Rabi-coupled bosons on the square lattice with diagonals at filling 1/2

Each site of the infinite square lattice with diagonals (both diagonals of every square are bonds) holds any number of bosons a and b, with n = n_a + n_b. A site has 4 side bonds and 4 diagonal bonds.
H = −Σ_side K_ij − ½ Σ_diagonal K_ij + Σ u_i, with K_ij = a_i†a_j + b_i†b_j + h.c. and u = 6n_a(n_a − 1) + 6n_b(n_b − 1) − (a†b + b†a).
Bound e, the lowest energy per site at mean density ⟨n⟩ = 1/2.

Bounds and percentage ranges are rounded outwards (lower ends down, upper ends up). Gaps and other percentages come from the printed numbers.

Anderson's bound writes H as a sum of overlapping cluster Hamiltonians h, each at least its lowest level. A chemical potential handles the density: replacing u by v = u + 6n shifts e by 3. Each h conserves N = Σ n, so small N can be diagonalized (levels at or near the minimum are rounded down, to certified floors). For the tail of large N, h is bounded by a sum of one-site floors, since ±K_ij ≤ n_i + n_j, and minimizing over the composition, with a†b + b†a ≤ n, gives u ≥ 3n² − 7n.
A side bond has h = −K₁₂ + (1/6)(v₁ + v₂). On |b, b⟩, |a, b⟩, |a, a⟩, |b², 0⟩, |ab, 0⟩, |a², 0⟩ (symmetrized) it is [2, −(1/6)√2, 0, −2, 0, 0; −(1/6)√2, 2, −(1/6)√2, 0, −2, 0; 0, −(1/6)√2, 2, 0, 0, −2; −2, 0, 0, 4, −(1/6)√2, 0; 0, −2, 0, −(1/6)√2, 2, −(1/6)√2; 0, 0, −2, 0, −(1/6)√2, 4]. For N = 0…4 the lowest levels are 0, −0.1667, −0.12, 0.409, 1.281. For whole n the floor is 0.5n² − (7/6)n ≥ n − 7/3 on each end, so h ≥ N − 14/3, which is at least 0.3333 from N = 5 on.
A diagonal bond has 1/2 times the h of a side bond.
So e ≥ −3 + 2 × (−0.1667) + 2 × (−0.0834) ≥ −3.501.

Trial states bound e from above. The best Gutzwiller product of one-site states that was found has probabilities P(0), P(1), … ≈ 0.572, 0.360, 0.064, 0.004, <0.001, … with |⟨a⟩| = 0.49 and |⟨b⟩| = 0.49. From its unrounded amplitudes, on-site energy −0.246 and hopping −2.836 give e ≤ −3.082. Products of clusters of 2 sites, holding 1/4 of the side bonds, give −3.085. Those of 3 sites, holding 1/3 of the side bonds and 1/6 of the diagonal bonds, give −3.087.

In the table, a cluster's bonds first have equal weights within a class, each with its share of its ends. Then each u, n and bond gets its own weight. The chemical potential is optimized for every entry. Sectors up to the listed N are certified one by one, on symmetric states, which hold the lowest level by Perron–Frobenius. A 4-clique is four mutually bonded sites, and also counts as two triangles on one bond. Gaps from the reweighted bounds to −3.087 are relative to T = 2.84, the size of the hopping energy in the cluster product.
clusters | sites | N ≤ | states in the largest sector | e ≥ (equal) | e ≥ (reweighted) | gap | seconds
bonds | 2, 2 | 18 | 670 | −3.501 | −3.501 | 15% | 0.5
pairs of adjacent bonds of one class | 3, 3 | 8 | 671 | −3.345 | −3.344 | 9.0% | 0.3
triangles | 3 | 8 | 671 | −3.340 | −3.340 | 8.9% | 0.1
4-cliques | 4 | 10 | 2718 | −3.312 | −3.312 | 7.9% | 0.2
two triangles on one bond | 4, 4, 4 | 10 | 10256 | −3.313 | −3.312 | 7.9% | 5

At the optimum the 4-site cluster has N = 2, and P(n) ≈ 0.550, 0.400, 0.050, <0.001, …, against 0.571, 0.361, 0.064, 0.004, <0.001, … in the cluster product. Thus −3.312 ≤ e ≤ −3.087, and the Gutzwiller bound is too high by 0.17% to 8.1% of T.

With the hopping scaled by s, using reweighted 4-cliques:
s | e ≥ | Gutzwiller e ≤
1/4 | −1.137 | −1.040
1/2 | −1.847 | −1.694
3/4 | −2.576 | −2.379
5/4 | −4.053 | −3.795
3/2 | −4.796 | −4.516
2 | −6.286 | −5.973
As e is concave in s, the true hopping energy at s = 1 is at least (−6.286 + 3.087)/1 = −3.199 and at most (−3.087 + 1.137)/0.75 = −2.6.